Chiral 3-state clock chain, with J₁, J₂, J₃, D₁ and D₃

An infinite chain has angles φ that are multiples of 120°. The energy is the sum over i of w = J₁·2cos(φᵢ − φᵢ₋₁) + J₂·2cos(φᵢ − φᵢ₋₂) + J₃·2cos(φᵢ − φᵢ₋₃) + D₁·2cos(φᵢ − φᵢ₋₁ − 120°) + D₃·2cos(φᵢ − φᵢ₋₃ − 120°). Bound the least energy per site, E₀, over all sequences, for (J₁, J₂, J₃, D₁, D₃) = (−1, 2, −3, −1, −6), (2, −1, 2, 2, −2) and (−5, 8, −2, 1, 7).

Only the turns φᵢ − φᵢ₋₁ matter. Write each as a digit, in units of 120°. A sequence is a walk v → v′ on 9 states, the last two symbols, and w(x) is the cost of appending x. For any function u, u(v′) − u(v) telescopes, so E₀ ≥ min [w + u(v′) − u(v)] over all steps. Any cycle's mean cost is an upper bound, and the best u reaches the minimum mean cycle.

For (−1, 2, −3, −1, −6), no step is cheaper than appending 1 to 00, so E₀ ≥ 1 − 2 + 3 − 2 − 12 = −12. Let fₖ(v) = min [w + fₖ₋₁(v′)], with f₀ = 0, be the least cost of k steps from v.

v | w(0) | w(1) | w(2) | f₁ | f₂ | f₃ | f₄
00 | 3 | −12 | 9 | −12 | −24 | −30 | −42
01 | −12 | 6 | 6 | −12 | −18 | −30 | −42
02 | 6 | 3 | −9 | −9 | −21 | −30 | −39
10 | −6 | 6 | 0 | −6 | −18 | −30 | −36
11 | 6 | −3 | −3 | −3 | −9 | −21 | −24
12 | −3 | −6 | 9 | −6 | −18 | −21 | −33
20 | 12 | −3 | −9 | −9 | −18 | −30 | −39
21 | −3 | −12 | 15 | −12 | −15 | −21 | −33
22 | −12 | 12 | 0 | −12 | −21 | −30 | −42

Cutting the walk into free pieces of k steps gives E₀ ≥ min fₖ/k = −12, −12, −10, −21/2. Karp's algorithm finds the cycle (001), which gives E₀ ≤ −10, leaving gaps of 9.1%, 9.1%, 0, 2.3%. Gaps are relative to the full range of the energy per site, from the minimum to the maximum mean cycle, 22. Take u = min [fₖ + 10k] over k = 0 to 4. Then no excess Δ = w + u(v′) − u(v) + 10 is negative:

v | u | Δ(0) | Δ(1) | Δ(2)
00 | −4 | 13 | 0 | 22
01 | −2 | 0 | 18 | 18
02 | −1 | 17 | 12 | 0
10 | 0 | 0 | 14 | 9
11 | 0 | 16 | 7 | 7
12 | 0 | 7 | 2 | 17
20 | 0 | 18 | 5 | 0
21 | −2 | 9 | 0 | 27
22 | −2 | 0 | 22 | 10

Δ vanishes along 01 → 10 → 00 → 01, which repeats (001), so E₀ = J₁ − J₃ + 2D₃ = −10. The only other such cycle, (022), shares no state with it, so there is no residual entropy. Now vary J₂ alone. As E₀ is concave, certificates at the crossings and limits (not shown) prove the whole table.

a ground state | E₀ | range
(0) | 2J₂ − 1 | J₂ ≤ −8
(112) | J₂ − 9 | −8 ≤ J₂ ≤ −1
(001) | −10 | −1 ≤ J₂ ≤ 2
(022) | −8 − J₂ | J₂ ≥ 2

For (2, −1, 2, 2, −2), no step is cheaper than appending 2 to 11, so E₀ ≥ −2 − 2 − 2 − 2 − 4 = −12.

v | w(0) | w(1) | w(2) | f₁ | f₂ | f₃ | f₄
00 | 6 | −3 | −3 | −3 | −12 | −15 | −24
01 | −3 | 3 | 0 | −3 | −9 | −15 | −21
02 | 3 | 6 | −9 | −9 | −12 | −21 | −30
10 | −6 | 3 | 3 | −6 | −9 | −18 | −21
11 | 3 | 9 | −12 | −12 | −18 | −24 | −33
12 | 9 | −6 | −3 | −6 | −12 | −21 | −27
20 | 0 | 9 | −9 | −9 | −18 | −21 | −30
21 | 9 | −3 | −6 | −6 | −15 | −21 | −27
22 | −3 | 0 | 3 | −3 | −12 | −21 | −24

So E₀ ≥ min fₖ/k = −12, −9, −8, −33/4. Karp's algorithm finds the cycle (022), which gives E₀ ≤ −7, leaving gaps of 31%, 13%, 6.3%, 7.8%. Gaps are relative to the full range, 16. Take u = min [fₖ + 7k] over k = 0 to 4. Then no excess Δ = w + u(v′) − u(v) + 7 is negative:

v | u | Δ(0) | Δ(1) | Δ(2)
00 | 0 | 13 | 4 | 2
01 | 0 | 4 | 5 | 7
02 | −2 | 8 | 14 | 0
10 | 0 | 1 | 10 | 8
11 | −5 | 15 | 16 | 0
12 | 0 | 12 | 0 | 4
20 | −4 | 11 | 20 | 0
21 | −1 | 17 | 0 | 2
22 | 0 | 0 | 6 | 10

Δ vanishes along 22 → 20 → 02 → 22, which repeats (022), so E₀ = 2D₃ − J₂ − J₃ − D₁ = −7. The only other such cycle, (112), shares no state with it, so there is no residual entropy. Now vary J₂ alone.

a ground state | E₀ | range
(12) | 2J₂ − 4 | J₂ ≤ −2
(112) | J₂ − 6 | −2 ≤ J₂ ≤ −1
(022) | −8 − J₂ | J₂ ≥ −1

For (−5, 8, −2, 1, 7), no step is cheaper than appending 0 to 12, so E₀ ≥ −10 − 8 − 4 − 1 − 7 = −30.

v | w(0) | w(1) | w(2) | f₁ | f₂ | f₃ | f₄
00 | −6 | 15 | −9 | −9 | −33 | −45 | −51
01 | −3 | −6 | 9 | −6 | −30 | −45 | −69
02 | −24 | 12 | 12 | −24 | −36 | −42 | −66
10 | 21 | −6 | −15 | −15 | −39 | −51 | −57
11 | −24 | −12 | 36 | −24 | −39 | −63 | −75
12 | −30 | 39 | −9 | −30 | −42 | −48 | −72
20 | 0 | −12 | 12 | −12 | −18 | −42 | −57
21 | −30 | 15 | 15 | −30 | −45 | −69 | −81
22 | −3 | 18 | −15 | −15 | −30 | −45 | −60

So E₀ ≥ min fₖ/k = −30, −45/2, −23, −81/4. Karp's algorithm finds the cycle (01102), which gives E₀ ≤ −81/5, leaving gaps of 30%, 14%, 15%, 8.8%. Gaps are relative to the full range, 231/5. Take u = min [fₖ + (81/5)k] over k = 0 to 4. Then no excess Δ = w + u(v′) − u(v) + 81/5 is negative:

v | u | Δ(0) | Δ(1) | Δ(2)
00 | −3/5 | 51/5 | 138/5 | 0
01 | −21/5 | 54/5 | 0 | 78/5
02 | −39/5 | 0 | 78/5 | 36
10 | −33/5 | 216/5 | 63/5 | 0
11 | −72/5 | 0 | 21/5 | 264/5
12 | −69/5 | 0 | 243/5 | 21
20 | 0 | 78/5 | 0 | 102/5
21 | −102/5 | 0 | 186/5 | 189/5
22 | 0 | 66/5 | 69/5 | 6/5

Δ vanishes along 02 → 20 → 01 → 11 → 10 → 02, which repeats (01102), so E₀ = (J₁ − 5J₂ + J₃ + D₁ − 5D₃)/5 = −81/5. No other cycle ties. A cheapest fault, …(01102) 011102 (01102)…, pays 21/5 on 11 → 11. Now vary D₃ alone.

a ground state | E₀ | range
(022) | 2D₃ − 7 | D₃ ≤ −7/3
(01022) | (4D₃ − 49)/5 | −7/3 ≤ D₃ ≤ −13/7
(0102) | (−47 − D₃)/4 | −13/7 ≤ D₃ ≤ 17/5
(01102) | (−46 − 5D₃)/5 | D₃ ≥ 17/5